The 5fδ level of CaH²⁰⁺ at R = 1.5 bohr

An electron in ℝ³ has H = −½Δ − 20/r_A − 1/r_B in atomic units, with A and B fixed 1.5 apart. In ξ = (r_A+r_B)/1.5 and η = (r_B−r_A)/1.5, 5fδ has axial angular momentum m = 2, one node in ξ and one node in η. We enclose the 5fδ eigenvalue E.

Bounds are rounded outwards (lower ones down, upper ones up). Gaps and percentages come from the printed numbers, unless stated otherwise.

At R = 0 the level is the 5f state of charge 21, at −441/50. 4dδ and 5fδ never cross, so at large R they end at −25/2 (n = 4 on A) and −8 (n = 5 on A), 5fδ with parabolic numbers n₁ = 1, n₂ = 1.

With E = −(8/9)p², 2r_Ar_B(H−E) splits into
X = −∂(ξ²−1)∂ + 4/(ξ²−1) + p²(ξ²−1) − 31.5ξ on ξ > 1 and Y = −∂(1−η²)∂ + 4/(1−η²) + p²(1−η²) − 28.5η on |η| < 1.
Let α be X's second eigenvalue, and β Y's second. Both grow with p, and they cancel at the p of 5fδ. So any p and λ with α ≥ λ ≥ −β prove E ≥ −(8/9)p², and the reverse inequalities prove the reverse.

For a lower bound take p = 3.12 and λ = −14.3, and put ν = 31.5/2p = 525/104 and x = 6.24(ξ−1). Expand in Laguerre functions, f = x e^(−x/2) Σ cₖLₖ⁽²⁾(x), whose squared norms go as the binomials C(k+2,2). X is the diagonal 12.48(k+3/2) − ν(ν−1) − 31.5, plus D†D with D = x d/dx + x/2 − 421/104, minus 12.48/(x+12.48). D†D is a sum of squares that link neighbouring k. The last term is −1 plus more squares, since f²x/(x+12.48) is the minimum of (f−d)² + xd²/12.48 over a second series d with coefficients dₖ. Dropping the squares that reach k ≥ 3 can only lower X + 14.3. It leaves a diagonal tail ≥ 17.5 and this form, exact in the proof and rounded here:
−19.92c₀² − 22.31c₁² + 30.27c₂² + (3.048c₀ + 3c₁)² + 3(2.048c₁ + 4c₂)² + (c₀ − d₀)² + 3(c₁ − d₁)² + 6(c₂ − d₂)² + 0.2404(d₀ − d₁)² + 0.9615(d₁ − d₂)².
Gaussian elimination, here and below on the exact form, gives the pivots 1.24 (d₀), −10.4 (c₀), 4.16 (d₁), 7.88 (c₁), 6.67 (d₂), 5.54 (c₂). Each negative one counts an eigenvalue under λ, and with one negative pivot, α ≥ −14.3.

On series Σ (2l+1)uₗPₗ⁽²⁾(η) of associated Legendre functions, Y − 14.3 has the form Σ C(l+2,4)[(2l+1)(l²+l−42.8)uₗ² + 28.5(l+3)(uₗ−uₗ₊₁)² + 9.7344(l+3)(l+4)(uₗ−uₗ₊₂)²/(2l+3)]. Dropping the squares that reach l ≥ 9 leaves a tail ≥ 47.2 and this symmetric 7×7 band matrix:
l | diagonal | to l+1 | to l+2 | pivot
2 | 0.2189 | −142.5 | −41.72 | 0.219
3 | 146.6 | −855 | −227.1 | −92636
4 | 1555 | −2993 | −743.4 | 2076
5 | 8159 | −7980 | −1887 | 4042
6 | 30039 | −17955 | −4088 | 9615
7 | 80700 | −35910 | – | 28708
8 | 144242 | – | – | 70909
With one negative pivot, β ≥ 14.3 and E ≥ −(8/9)(3.12)² ≥ −8.66.

For an upper bound keep every square, but set the coefficients with k ≥ 3 or l ≥ 9 to zero, which can only raise α and β. At p = 3.08, λ = −14.5 and ν = 225/44, X + 14.5 gives
−20.56c₀² − 24.71c₁² + 24.51c₂² + (3.114c₀ + 3c₁)² + 3(2.114c₁ + 4c₂)² + 6(1.114c₂)² + (c₀ − d₀)² + 3(c₁ − d₁)² + 6(c₂ − d₂)² + 0.2435(d₀ − d₁)² + 0.9740(d₁ − d₂)² + 2.435d₂²,
with pivots 1.24 (d₀), −10.7 (c₀), 4.17 (d₁), 6.47 (c₁), 9.10 (d₂), −14.6 (c₂), so α < −14.5. Y − 14.5 gives Σ C(l+2,4)[(2l+1)(l²+l−43)uₗ² + 28.5(l+3)(uₗ−uₗ₊₁)² + 9.4864(l+3)(l+4)(uₗ−uₗ₊₂)²/(2l+3)]:
l | diagonal | to l+1 | to l+2 | pivot
2 | −1.844 | −142.5 | −40.66 | −1.84
3 | 133.8 | −855 | −221.3 | 11146
4 | 1508 | −2993 | −724.4 | 1935
5 | 8028 | −7980 | −1839 | 3534
6 | 29734 | −17955 | −3984 | 6117
7 | 88008 | −35910 | – | 2952
8 | 223099 | – | – | −649565
With 2 negative pivots, β < 14.5 and E < −8.43.

Keeping N Laguerre and L Legendre terms, and tuning p, gives these bounds on E. The spreads are the distances between the two bounds on α, and on β, at the true p.
N | L | α spread | β spread | lower | upper | gap/(−E) | time
0 | 0 | – | – | −26.4 | none | – | 7 ms
3 | 3 | 0.2 | 19 | −13.4 | −7.2 | 73% | 8 ms
3 | 5 | 0.2 | 5 | −9.74 | −8.38 | 16% | 8 ms
3 | 7 | 0.2 | 0.1 | −8.576 | −8.509 | 0.79% | 8 ms
4 | 9 | 2×10⁻⁵ | 0.0006 | −8.52699 | −8.52683 | 0.0019% | 8 ms
4 | 11 | 2×10⁻⁵ | 1×10⁻⁶ | −8.5268508 | −8.5268466 | 4.9×10⁻⁵% | 8 ms
5 | 11 | 1×10⁻⁷ | 1×10⁻⁶ | −8.52684848 | −8.52684820 | 3.3×10⁻⁶% | 9 ms
The first row, with no squares, solves 10p + 15.75/p − 248.0625/p² = 49. With long cuts but one whole group of squares omitted, the bound is −16.6 without 28.5(1−η) (95% too low), −10.9 without p²(1−η²) (28% too low), −10.1 without D†D (18% too low) and −8.591 without the differences of the dₖ (0.75% too low).

Uncertified, the eigenfunctions of X and Y for 5fδ have ⟨ξ⟩ = 1.887, ⟨ξ²⟩ = 4.033, ⟨η⟩ = 0.390 and ⟨η²⟩ = 0.281. So ⟨1/r_A⟩ = (4/3)(1.887 + 0.390)/(4.033 − 0.281) = 0.809, ⟨1/r_B⟩ = (4/3)(1.887 − 0.390)/(4.033 − 0.281) = 0.532. Their unrounded values give ⟨−½Δ⟩ = 8.19 and, by the virial theorem, dE/dR = 0.22.

Changing B's charge at R = 1.5, cuts that reach a gap of 0.01% before rounding give:
Z_B | p | N | L | E
0 | 3.0 | 4 | 9 | [−8.0002, −7.9999]
0.25 | 3.0 | 4 | 9 | [−8.1309, −8.1306]
0.5 | 3.0 | 4 | 9 | [−8.2623, −8.2620]
0.75 | 3.1 | 4 | 9 | [−8.3943, −8.3941]
1 | 3.1 | 4 | 9 | [−8.5270, −8.5268]
1.25 | 3.1 | 4 | 9 | [−8.6605, −8.6602]
1.5 | 3.1 | 4 | 9 | [−8.7946, −8.7943]